A two-dimensional donor near a hard wall

Let r₁ and r₂ be the distances from z = −1 and z = 1 on the axis. An electron is kept to z > 0, with ψ = 0 on the boundary and H = −½∇² − 1/r₂, in effective atomic units. Enclose E, the lowest level that is even in y, in the continuum (y, z) plane.

Bounds are rounded outwards (lower ones down, upper ones up), as are the least and greatest ratios before they are added. Gaps come from the printed numbers.

Removing the wall gives E ≥ −2. Moving it up to the nucleus instead gives E ≤ −2/9. The disc of radius 1 about the nucleus fits inside, so a local-energy bound in it gives E ≤ −1.349.

With ξ, η = (r₁ ± r₂)/2 and ψ = f(ξ)g(η), 2r₁r₂(H − ε)ψ/ψ = α(ξ) + β(η), where
  αf = (1 − ξ²)f″ − ξf′ − (2εξ² + 2ξ)f,
  βg = (η² − 1)g″ + ηg′ + (2εη² − 2η)g.
For positive f and g that vanish at the wall, min α + min β ≥ 0 proves E ≥ ε, and max α + max β ≤ 0 proves E ≤ ε, since (H − ε)ψ/ψ then has one sign (Barta). Write ε = −p²/2. Put t = (ξ − 1)/(ξ + 1) in f and η = 1 − t in g, with derivatives in t from now on. The form f = e^(−pξ)(ξ + 1)^σ u(t), with σ = 1/p − 0.5, keeps α bounded. When a quotient's numerator and denominator are expanded in t^j(1 − t)^(n − j), it is a weighted mean of the ratios of their coefficients.

At p = 1.95:
  6084αu = −(6084t − 12168t² + 6084t³)u″ − (3042 − 59467.2t + 8970t²)u′ + (22791.21 + 38t)u,
  u = 1,
  α = (22791.21 + 38t)/6084,
  with ratios 22791.21/6084 ≈ 3.7461, 22829.21/6084 ≈ 3.7523.
  βg = −(2t − t²)g″ − (1 − t)g′ − (5.8025 − 9.605t + 3.8025t²)g, and a finite β needs g″(1) = 0,
  g = (1 − t)(78 − 84t + 70t² − 35t³ + 18t⁴ − 7t⁵ + 2t⁶) = 78 − 162t + 154t² − 105t³ + 53t⁴ − 25t⁵ + 9t⁶ − 2t⁷,
  β = (−290.595 + 312.6t − 242.59t² + 32.8475t³ + 104.205t⁴ − 61.405t⁵ − 49.285t⁶ + 45.8275t⁷ − 7.605t⁸)/(78 − 84t + 70t² − 35t³ + 18t⁴ − 7t⁵ + 2t⁶),
  with ratios −290.595/78 ≈ −3.7256, −2012.16/540 ≈ −3.7262, −6191.05/1666 ≈ −3.7161, −11131.4125/2989 ≈ −3.7241, −12771.0575/3413 ≈ −3.7419, −9500.23/2543 ≈ −3.7358, −4490.705/1209 ≈ −3.7144, −1248/336 ≈ −3.7143, −156/42 ≈ −3.7143.
Since 3.746 − 3.742 > 0, E ≥ −1.9013.

At p = 1.92:
  18αu = −(18t − 36t² + 18t³)u″ − (9 − 173.49t + 26.25t²)u′ + (64.7277 + 0.1796875t)u,
  u = 480 − t,
  α = (31078.296 − 151.9677t + 26.0703125t²)/[18(480 − t)],
  with ratios 31078.296/8640 ≈ 3.5970, 62004.6243/17262 ≈ 3.5920, 30952.3986125/8622 ≈ 3.5899.
  βg = −(2t − t²)g″ − (1 − t)g′ − (5.6864 − 9.3728t + 3.6864t²)g,
  g = (1 − t)(55 − 58t + 47t² − 20t³ + 6t⁴) = 55 − 113t + 105t² − 67t³ + 26t⁴ − 6t⁵,
  β = (−199.752 + 215.3152t − 218.6352t² + 232.0608t³ − 244.8352t⁴ + 129.9648t⁵ − 22.1184t⁶)/(55 − 58t + 47t² − 20t³ + 6t⁴),
  with ratios −199.752/55 ≈ −3.6319, −983.1968/272 ≈ −3.6147, −2138.3392/582 ≈ −3.6741, −2484.368/688 ≈ −3.6110, −1703.592/473 ≈ −3.6017, −660/180 ≈ −3.6667, −108/30 ≈ −3.6000.
Since 3.598 − 3.600 < 0, E ≤ −1.8432.

Polynomials fitted to flatten α and β do better, and are checked exactly. Numerical solutions guide the fits and each ε. The ranges are taken at ε ≈ E, and gaps are relative to the free level's binding 2. Degree 2 was dropped as too coarse.
degree | range of α | range of β | lower | upper | relative gap | seconds
3 | 2.0e-6 | 0.48 | −2.23 | −1.58 | 0.33 | 0.2
4 | 2.0e-7 | 0.34 | −2.09 | −1.69 | 0.20 | 0.2
6 | 3.1e-9 | 0.0087 | −1.8836 | −1.8742 | 0.0047 | 0.1
8 | 6.8e-11 | 2.3e-4 | −1.87913 | −1.87888 | 1.3e-4 | 0.1
11 | 3.5e-13 | 1.3e-6 | −1.8790090 | −1.8790076 | 7.0e-7 | 0.2
α and β approach the separation constants 3.689 and −3.689 (uncertified).

Varying the nucleus's z:
nucleus's z | lower | upper
0.7 | −1.6254 | −1.6253
0.9 | −1.8241 | −1.8240
1 | −1.8791 | −1.8790
1.4 | −1.9726 | −1.9725